A parabolic quantum dot with Rashba coupling in a magnetic field

An electron in the continuum plane has H = ½π² + 1.125r² + 2(σ_xπ_y − σ_yπ_x), with π = p + 2(−y, x) for a field B = 4, Pauli matrices σ and ħ = m = e = 1. Enclose E, the second level with J = L_z + σ_z/2 = −3/2.

Bounds, including intermediate ones, are rounded outwards (lower ones down, upper ones up). Relative gaps and percentages come from the printed numbers.

The Fock–Darwin frequencies are Ω = √(2.25 + 4) = 2.5 and Ω ± B/2 = 4.5 and 0.5. With n₊ and n₋ circular quanta, L_z = n₊ − n₋ and the energy is 2.5 + 4.5n₊ + ½n₋. The coupling raises n₊ while turning ↑ to ↓, with the squared element (2·4.5)²(n₊ + 1)/2.5 = 32.4(n₊ + 1), and raises n₋ while turning ↓ to ↑, with 0.4(n₋ + 1). The sector is a chain with energies aᵢ and bonds bᵢ from i to i + 1:
i | n₊, n₋, spin | aᵢ | bᵢ²
0 | 0, 1, ↓ | 3 | 0.8
1 | 0, 2, ↑ | 3.5 | 32.4
2 | 1, 2, ↓ | 8 | 1.2
3 | 1, 3, ↑ | 8.5 | 64.8
4 | 2, 3, ↓ | 13 | 1.6
5 | 2, 4, ↑ | 13.5 | 97.2
6 | 3, 4, ↓ | 18 | 2
7 | 3, 5, ↑ | 18.5 | 129.6
8 | 4, 5, ↓ | 23 | 2.4
9 | 4, 6, ↑ | 23.5 | 162
10 | 5, 6, ↓ | 28 | 2.8
11 | 5, 7, ↑ | 28.5 | 194.4

Cutting the chain gives upper bounds. For lower bounds, Cauchy–Schwarz trades each bond b of the tail for shifts −w and −b²/w of its two sites. If the tail then stays above ε, there are at most as many levels below ε as negative pivots dᵢ = aᵢ − ε − bᵢ²/dᵢ₊₁.

Keep 5 sites, with w alternating between 0.34 and 6.5 from b₄ on. Site 5 becomes 13.5 − 6.5 − 1.6/0.34 ≥ 2.29, and site 6 becomes 18 − 0.34 − 97.2/6.5 ≥ 2.70. Every two sites these rise by 3.8 and 0.015. At ε = 2.26:
  d₄ = 10.74 − 0.34 ≈ 10.4
  d₃ = 6.24 − 64.8/10.4 ≈ 0.00923
  d₂ = 5.74 − 1.2/0.00923 ≈ −124
  d₁ = 1.24 + 32.4/124 ≈ 1.50
  d₀ = 0.74 − 0.8/1.50 ≈ 0.21
With one negative pivot, E ≥ 2.26. The plain cut at ε = 2.39 has
  d₄ = 10.61
  d₃ = 6.11 − 64.8/10.61 ≈ 0.002554
  d₂ = 5.61 − 1.2/0.002554 ≈ −464
  d₁ = 1.11 + 32.4/464 ≈ 1.18
  d₀ = 0.61 − 0.8/1.18 ≈ −0.068
With two negative pivots, E ≤ 2.39.

Keep 10 sites, with w alternating between 6.5 and 0.15 from b₉ on. Site 10 becomes 28 − 0.15 − 162/6.5 ≥ 2.9269230, and site 11 becomes 28.5 − 6.5 − 2.8/0.15 ≥ 3.3333333. Every two sites these rise by 0.015 and 2.3. At ε = 2.2752379:
  d₉ = 21.2247621 − 6.5 ≈ 14.725
  d₈ = 20.7247621 − 2.4/14.725 ≈ 20.5618
  d₇ = 16.2247621 − 129.6/20.5618 ≈ 9.9218
  d₆ = 15.7247621 − 2/9.9218 ≈ 15.523186
  d₅ = 11.2247621 − 97.2/15.523186 ≈ 4.963161
  d₄ = 10.7247621 − 1.6/4.963161 ≈ 10.4023869
  d₃ = 6.2247621 − 64.8/10.4023869 ≈ −0.0045774
  d₂ = 5.7247621 + 1.2/0.0045774 ≈ 267.88
  d₁ = 1.2247621 − 32.4/267.88 ≈ 1.1038124
  d₀ = 0.7247621 − 0.8/1.1038124 ≈ 0.0000013
With one negative pivot, E ≥ 2.2752379. The plain cut at ε = 2.2752408 has
  d₉ = 21.2247592
  d₈ = 20.7247592 − 2.4/21.2248 ≈ 20.611684
  d₇ = 16.2247592 − 129.6/20.611684 ≈ 9.937063
  d₆ = 15.7247592 − 2/9.937063 ≈ 15.5234925
  d₅ = 11.2247592 − 97.2/15.5234925 ≈ 4.9632816
  d₄ = 10.7247592 − 1.6/4.9632816 ≈ 10.40239184
  d₃ = 6.2247592 − 64.8/10.40239184 ≈ −0.00457738
  d₂ = 5.7247592 + 1.2/0.00457738 ≈ 267.8835
  d₁ = 1.2247592 − 32.4/267.8835 ≈ 1.1038111
  d₀ = 0.7247592 − 0.8/1.1038111 ≈ −0.0000025
With two negative pivots, E ≤ 2.2752408.

In exact arithmetic, with gaps relative to the oscillator energy 2.5:
sites | first w | lower | upper | relative gap | seconds
2 | 6.5 | 1.2 | 4.2 | 1.2 | 0.03
3 | 1.7 | 1.2 | 3.2 | 0.80 | 0.03
4 | 6.5 | 1.9 | 3.2 | 0.52 | 0.04
5 | 0.34 | 2.26 | 2.39 | 0.052 | 0.04
6 | 6.5 | 2.269 | 2.338 | 0.028 | 0.05
8 | 6.5 | 2.27520 | 2.27594 | 3.0e-4 | 0.04
10 | 6.5 | 2.2752379 | 2.2752408 | 1.2e-6 | 0.05
12 | 6.5 | 2.2752380448 | 2.2752380501 | 2.1e-9 | 0.05

The eigenstate's weights on sites 0 to 9 are about 0.03363, 0.02208, 1.0e-5, 0.57096, 0.34191, 0.02221, 0.00896, 1.8e-4, 5.6e-5 and 6.0e-7 (uncertified). They give ⟨σ_z⟩ ≈ 0.231. Second-order perturbation theory from site 1 gives 3.5 + 0.8/0.5 − 32.4/4.5 ≈ −2.100, which is below the best lower bound by 175% of 2.5.

The lowest level at six values of J:
J | without the coupling | lower | upper
3/2 | 7 | 0.86164 | 0.86165
1/2 | 2.5 | −1.40220 | −1.40219
−1/2 | 2.5 | −1.00947 | −1.00946
−3/2 | 3 | −0.61077 | −0.61076
−5/2 | 3.5 | −0.20700 | −0.20699
−7/2 | 4 | 0.20113 | 0.20114
Of these, J = 1/2 is the lowest.